Three different atoms in a one-dimensional trap

Atoms A, B and C of masses 2, 2 and 1 move on a continuous line, each in a harmonic trap with ħ = ω = 1. Pairs repel by gδ(x − x′), with g(AB) = 2, g(AC) = 0.5 and g(BC) = 2. E is the lowest level of even parity of the internal motion, without the centre of mass's ½.

Bounds are rounded outwards (lower ones down, upper ones up). Gaps come from the printed numbers.

In mass-scaled coordinates this is a plane oscillator, where a pair of reduced mass μ makes a δ line of strength γ = g√μ: 2√1 = 2.0000 for AB, 0.5√(2/3) = 0.40825 for AC and 2√(2/3) = 1.6330 for BC. Each ordering fills a wedge of angle φ, with cos²φ = 1 × (2/3)/2² = 1/6 (65.905°) for BAC, cos²φ = 1 × (2/3)/2² = 1/6 (65.905°) for ABC and cos²φ = (2/3) × (2/3)/1² = 4/9 (48.190°) for ACB. Free levels are 1, 3, 3, 3, 5, 5, 5, 5, …, and hard cores on all three pairs give 1 + 180°/65.905° in BAC, so 1 ≤ E ≤ 3.732.

In the free state with (0, 0) quanta along and across AB, √π V = 2.0000 + 0.40825 + 1.6330 ≈ 4.041, so first order estimates 1 + 4.041/√π = 3.280.

Weinstein weakens each line by letting it act on only n Hermite modes. With G their free resolvent, each negative eigenvalue of 1/γ + G(ε) is a level lifted above ε. Take ε = 2.07 and the mode exp(−x²/2), which leaves 1.57 for the motion across. On one line G = Γ(−0.535)/2Γ(−0.035) = 0.06099. Between lines √π G = Σⱼ C(2j, j) 4⁻ʲ cos²ʲφ/(2j + 1 − ε):
AB and AC: −1/1.07 + (1/12)/0.93 + (1/96)/2.93 + (5/3456)/4.93 + 0.000211/6.93 + …, so the whole series gives G = −0.47453
AB and BC: −1/1.07 + (1/12)/0.93 + (1/96)/2.93 + (5/3456)/4.93 + 0.000211/6.93 + …, so G = −0.47453
AC and BC: −1/1.07 + (2/9)/0.93 + (2/27)/2.93 + (20/729)/4.93 + (70/6561)/6.93 + …, so G = −0.37379.
On AB, AC and BC, 1/γ + G = [[0.50000 + 0.06099, −0.47453, −0.47453], [−0.47453, 2.44949 + 0.06099, −0.37379], [−0.47453, −0.37379, 0.61237 + 0.06099]], with eigenvalues −0.0053, 1.09 and 2.66. Of one free level under 2.07, none can stay, so E ≥ 2.07. At 2.12, [[0.604, −0.448, −0.448], [−0.448, 2.553, −0.342], [−0.448, −0.342, 0.716]] lifts zero of one, too few.

Rayleigh–Ritz with polynomials in each wedge's polar coordinates gives upper bounds. Gaps are relative to the shift from 1, about 1.25.
n | trial functions | lower | upper | gap | time
1 | 7 | 2.07 | 2.27 | 16% | 0.12 s
2 | 19 | 2.224 | 2.247 | 1.8% | 0.14 s
4 | 61 | 2.2416 | 2.2459 | 0.34% | 0.16 s
8 | 127 | 2.2447 | 2.2459 | 0.096% | 0.24 s
16 | 271 | 2.24552 | 2.24587 | 0.028% | 0.47 s
32 | 433 | 2.24575 | 2.24587 | 0.0096% | 1.1 s
So 2.24575 ≤ E ≤ 2.24587. Eight modes give 1.681 without AB (whose trial ⟨V⟩ is 0.251), 2.043 without AC (whose trial ⟨V⟩ is 0.167) and 1.762 without BC (whose trial ⟨V⟩ is 0.235).

The same methods enclose the other low levels of this symmetry.
level | free | bounds (lower at n = 8) | all cores hard
second | 3 | [3.285650, 3.285681] | 1 + 180°/65.905° ≈ 3.731 in ABC
third | 3 | [3.725493, 3.725497] | 1 + 180°/48.190° ≈ 4.735 in ACB
fourth | 3 | [4.0954, 4.0982] | 3 + 180°/65.905° ≈ 5.731 in BAC
fifth | 5 | [5.242717, 5.242775] | 3 + 180°/65.905° ≈ 5.731 in ABC
sixth | 5 | [5.439665, 5.439689] | 1 + 360°/65.905° ≈ 6.462 in BAC

Scaling all couplings:
g(AB), g(AC), g(BC) | lower at n = 16 | upper
0.2, 0.05, 0.2 | 1.2120358 | 1.2120396
1, 0.25, 1 | 1.81438 | 1.81454
4, 1, 4 | 2.69116 | 2.69156
20, 5, 20 | 3.453061 | 3.453138